The spin of four strongly repelling electrons on a seven-site cluster with 12 bonds

The seven sites have one orbital each, and the 12 bonds are 1–2–3–4–5, 6–7, 1–3, 1–4, 2–4, 2–5, 2–6, 3–5 and 3–6. The Hamiltonian is H = −t Σ hᵢⱼ + U Σ nᵢ↑nᵢ↓, where hᵢⱼ = Σσ (c†ᵢσ cⱼσ + h.c.) hops along a bond. Here t = −1, so energies are in units of |t|.

This finite Hubbard model holds four electrons, and E(S) is its lowest energy with total spin S. Which spin does the ground state have at large U, and from which U on can that be proved?

Each U that suffices for the proof is rounded up, as are bounds marked ≤, and any U up to which a trial state wins is rounded down. Ratios and percentages come from the printed numbers.

The one-electron levels are −2.114706, −1.356560, −1, −0.503278, 0, 1.062238 and 3.912305. The fully polarized state fills the lowest four, for an energy of −4.9745 at any U. Let T be the hopping, P project on states with no doubly occupied site, and Q = 1 − P. At U = ∞ only PTP is left.

S | multiplets in P | in Q | lowest of T | lowest of PTP
0 | 70 | 126 | −6.9425 | −4.9297
1 | 105 | 105 | −6.5860 | −4.9341
2 | 35 | 0 | −4.9745 | −4.9745

The quintet wins at U = ∞, and since that state feels no repulsion, its energy E* ≈ −4.9745 is an upper bound at every U. For another spin, let γ be the height of PTP above E*, and κ the depth of T below E*, so that Q(H − E*)Q ≥ U − κ. With B = QTP, the Schur complement shows that this spin lies above E* once U > κ + ‖B(PTP − E*)⁻¹B†‖, and more crudely once U > κ + ‖B‖²/γ. For S = 0 the crude value is about 1.9680 + 21.65/0.0448. Keeping all of QHQ gives the exact U at which the spin passes E*. Each value is rounded up and verified (0.08 s in all), and covers every larger U.

S | κ | γ | ‖B‖² | U that suffices: crude | with the resolvent | with all of QHQ
0 | 1.9680 | 0.0448 | 21.65 | 486 | 76.7 | 72.1
1 | 1.6115 | 0.0404 | 18.62 | 463 | 67.7 | 63.4

So the ground state is a quintet for every U ≥ 72.1. The crude test asks for 6.7 times that, and the resolvent for 1.06 times. The limit is set by S = 0, although S = 1 comes closer at U = ∞. Trial states show where full polarization fails. Moving the top electron to the lowest orbital with its spin reversed gains 1.6114, and costs U times the double occupancy Σ⟨nᵢ↑⟩⟨nᵢ↓⟩ = 2×0.311×0.149 + 2×0.692×0.183 + 0.530×0.002 + 0.357×0.272 + 0.107×0.061 ≈ 0.451. A Gutzwiller factor g on the doubly occupied amplitudes trades one for the other.

g | ⟨T⟩ − E* ≤ | double occupancy ≤ | beats E* for U <
1 | −1.6114 | 0.45125 | 3.57
0.7 | −1.4550 | 0.28721 | 5.06
0.5 | −1.1058 | 0.17053 | 6.48
0.3 | −0.4991 | 0.06891 | 7.24
0.2 | −0.1008 | 0.03185 | 3.16
0.1 | 0.3472 | 0.00816 | never

The best state with one reversed spin beats E* up to U = 63.3, and one with S = 0 up to 72. The threshold for full polarization therefore lies between 72 and 72.1. The table's best Gutzwiller state gets to 10% of the latter. Uncertified values of E(S) − E*, for the spins that depend on U, are:

U | S = 0 | S = 1
2 | −1.011 | −0.940
5 | −0.499 | −0.493
10 | −0.251 | −0.239
20 | −0.110 | −0.096
50 | −0.019 | −0.011
100 | 0.012 | 0.015
200 | 0.028 | 0.028

Other electron numbers N < 7 go the same way. Near ties at U = ∞ are left undecided.

N | E* | other S | κ | γ | ‖B‖² | U with the resolvent | with all of QHQ
2 | −3.5537 (S = 0) | 1 | −0.0824 | 0.0824 | 0.00 | 0 | 0
3 | −4.6047 (S = 1/2) | 3/2 | −0.1334 | 0.1334 | 0.00 | 0 | 0
5 | −4.9745 (S = 5/2) | 1/2 | 2.9680 | 0.3704 | 22.93 | 24.7 | 19.7
5 | the same | 3/2 | 2.1148 | 0.0416 | 18.49 | 56.7 | 52
6 | −3.912 (S = 2 or 3, within 0.01) | – | – | – | – | – | –